Lehmann's bounds on four ¹Σ⁺ levels of LiHe₂⁵⁺ (line with spacings R and 3R/2, R = 1 bohr)

Two electrons move in the continuum around fixed nuclei: He(1), He(2) and Li lie on a line in that order, with spacings R and 3R/2, where R = 1. In atomic units Ĥ = h₁ + h₂ + 1/r₁₂, with h = −∇²/2 − 2/r_He(1) − 2/r_He(2) − 3/r_Li. Energies omit the nuclear repulsion, 4/1 + 6/1.5 + 6/2.5 = 10.4. The point group is C∞v, of whose rotations about the z axis only multiples of 45° are used to sort the states. In the sector ¹Σ⁺ (totally symmetric), the levels are E₀ ≤ E₁ ≤ …, with each multiplet counted once. Enclose the lowest few together.

Energy bounds are rounded outwards (lower ones and ρ down, upper ones up), and certified gaps are rounded up. Heights above E₀ and their percentages come from the printed bounds.

The states of h below −1.11 are counted by the eigenvalues above 1 of its Birman–Schwinger kernel. Expanding that in 1950 Sturmians, with a bound on the rest, shows that eigenvalue number 32 is at most 0.982, so there are only 31: 11×σ + 6×π + 3×δ + φ. Gaussian orbitals |i⟩ approximate those, and 2×π + 3×σ more allow for correlation. Bounds on their residuals prove h ≥ Σ eᵢ|i⟩⟨i| − 1.11(1 − P), where P projects on all 38. These are the main ones used below, with their radius about the centre of charge, their mean inverse distance from each kind of centre (which shows where they sit) and their e:

orbital | √⟨r²⟩ | ⟨1/r_He(1)⟩ | ⟨1/r_He(2)⟩ | ⟨1/r_Li⟩ | e
1σ | 1.17 | 0.48 | 0.86 | 2.69 | −6.734
2σ | 1.06 | 1.37 | 1.83 | 0.87 | −5.954
3σ | 1.38 | 1.69 | 1.26 | 0.68 | −4.220
4σ | 1.9 | 0.54 | 0.80 | 0.68 | −2.747
5σ | 2.2 | 0.44 | 0.61 | 0.84 | −2.494

Without repulsion a configuration has its bare energy, the sum of its e. A state with an electron outside P is only known to lie above −6.734 − 1.11 = −7.844, a ceiling on every bound from these orbitals. Bazley's projection restores part of the repulsion: by Cauchy–Schwarz, 1/r₁₂ is at least the operator that is (Q r₁₂ Q)⁻¹ on a set Q of configurations and 0 elsewhere, so that replacement lowers every level.

Alone in Q, a configuration is lifted by 1/⟨r₁₂⟩, which is less than its true ⟨1/r₁₂⟩, while the others stay at their bare energies. The lowest few are:

sector | configuration | bare | ⟨r₁₂⟩ | bare + 1/⟨r₁₂⟩ | ⟨1/r₁₂⟩
¹Σ⁺ | (1σ)² | −6.734 − 6.734 = −13.468 | 0.8979 | −12.35 | 1.63
¹Σ⁺ | 1σ 2σ | −6.734 − 5.954 = −12.688 | 1.526 | −12.03 | 0.991
¹Σ⁺ | (2σ)² | −5.954 − 5.954 = −11.908 | 1.172 | −11.05 | 1.22
¹Σ⁺ | 1σ 3σ | −6.734 − 4.220 = −10.954 | 1.963 | −10.44 | 0.757
¹Σ⁺ | 2σ 3σ | −5.954 − 4.220 = −10.174 | 1.098 | −9.26 | 1.29
¹Σ⁺ | 1σ 4σ | −6.734 − 2.747 = −9.481 | 2.045 | −8.99 | 0.653
¹Σ⁺ | 1σ 5σ | −6.734 − 2.494 = −9.228 | 1.782 | −8.67 | 0.824

That projection supplies a ρ ≤ Eₙ. Take the lowest n Ritz functions ψ of K correlated Gaussians, with upper bounds λ and residuals r = (Ĥ − λ)ψ. If their matrix of (Ĥ − x)(Ĥ − ρ) has k negative eigenvalues, then at least k levels lie between x and ρ, so Eₙ₋ₖ > x. That is Lehmann's bound. Even with half its kinetic energy, h is certified to stay above −12.9. So with T the electrons' kinetic energy and any s > 0, Ĥ + c ≥ (T + s)/2 for c = 25.8 + s/2. Dividing the product by Ĥ + c gives a weighted bound, in which (ρ + c)μ takes the place of ‖r‖² when x is near λ, for a certified μ ≥ 2⟨r|(T + s)⁻¹|r⟩. For comparison, "one by one" estimates the gap from applying that to single functions from the top down, each taking as its ρ the better of the result for the level above and Bazley's bound on it.

¹Σ⁺ has 14·15/2 (σ⊗σ) + 8·9/2 (π⊗π) + 3·4/2 (δ⊗δ) + 1·2/2 (φ⊗φ) = 148 configurations. With Q made from the lowest orbitals:

orbitals | size of Q | E₀ ≥ | E₁ ≥ | E₂ ≥ | E₃ ≥ | E₄ ≥
1 | 1 | −12.688 | −12.355 | −11.908 | −10.954 | −10.174
2 | 3 | −12.406 | −11.796 | −10.954 | −10.953 | −10.174
3 | 6 | −12.398 | −11.752 | −10.923 | −10.354 | −9.481
5 | 7 | −12.395 | −11.752 | −10.919 | −10.354 | −9.481
8 | 13 | −12.386 | −11.738 | −10.894 | −10.346 | −9.228
12 | 25 | −12.377 | −11.719 | −10.874 | −10.319 | −9.184
18 | 47 | −12.373 | −11.712 | −10.864 | −10.308 | −9.158
31 | 94 | −12.370 | −11.704 | −10.855 | −10.299 | −9.146
34 | 113 | −12.353 | −11.681 | −10.850 | −10.295 | −9.141
38 | 148 | −12.341 | −11.628 | −10.816 | −10.272 | −9.118

Take n = 4, ρ = −9.118, s = 5 and c = 28.3. In brackets is each Ritz value's gap to its weighted lower bound, with both rounded outwards:

K | λ₀ | λ₁ | λ₂ | λ₃ | seconds
8 | −11.990 (7.961) | −11.251 (5.069) | −10.345 (4.671) | −9.713 (4.521) | 0.2
16 | −12.223 (3.223) | −11.399 (1.690) | −10.624 (2.028) | −10.024 (2.469) | 0.4
32 | −12.285 (0.278) | −11.483 (0.306) | −10.692 (0.731) | −10.171 (1.145) | 0.9
64 | −12.303 (0.040) | −11.499 (0.064) | −10.718 (0.161) | −10.206 (0.193) | 2.2
128 | −12.3060 (0.0055) | −11.5021 (0.0091) | −10.724 (0.021) | −10.211 (0.030) | 7.6
256 | −12.30631 (0.00064) | −11.50254 (0.00073) | −10.7249 (0.0025) | −10.2120 (0.0035) | 29

At K = 256, the certified gaps compare with the estimates from the matrix's diagonal alone:

level | ‖r‖²/(ρ − λ) | unweighted gap | μ(ρ + c)/(ρ − λ) | weighted gap | one by one
E₀ | 1.45/3.18831 ≈ 0.45 | 0.47 | 0.000106·19.182/3.18831 ≈ 0.00064 | 0.00064 | 0.0022
E₁ | 1.50/2.38454 ≈ 0.63 | 0.66 | 8.99×10⁻⁵·19.182/2.38454 ≈ 0.00072 | 0.00073 | 0.0020
E₂ | 0.839/1.6069 ≈ 0.52 | 1.0 | 0.000195·19.182/1.6069 ≈ 0.0023 | 0.0025 | 0.0069
E₃ | 1.66/1.0940 ≈ 1.5 | 1.1 | 0.000194·19.182/1.0940 ≈ 0.0034 | 0.0035 | 0.0034

level | leading configurations (uncertified) | best enclosure | height above E₀
E₀ | (1σ)² 56%, 1σ 2σ 39% | [−12.30695, −12.30631] | —
E₁ | 1σ 2σ 52%, (1σ)² 39% | [−11.50327, −11.50254] | [0.80304, 0.80441] (±0.085%)
E₂ | (2σ)² 93% | [−10.7274, −10.7249] | [1.57891, 1.58205] (±0.099%)
E₃ | 1σ 3σ 89% | [−10.2155, −10.2120] | [2.09081, 2.09495] (±0.099%)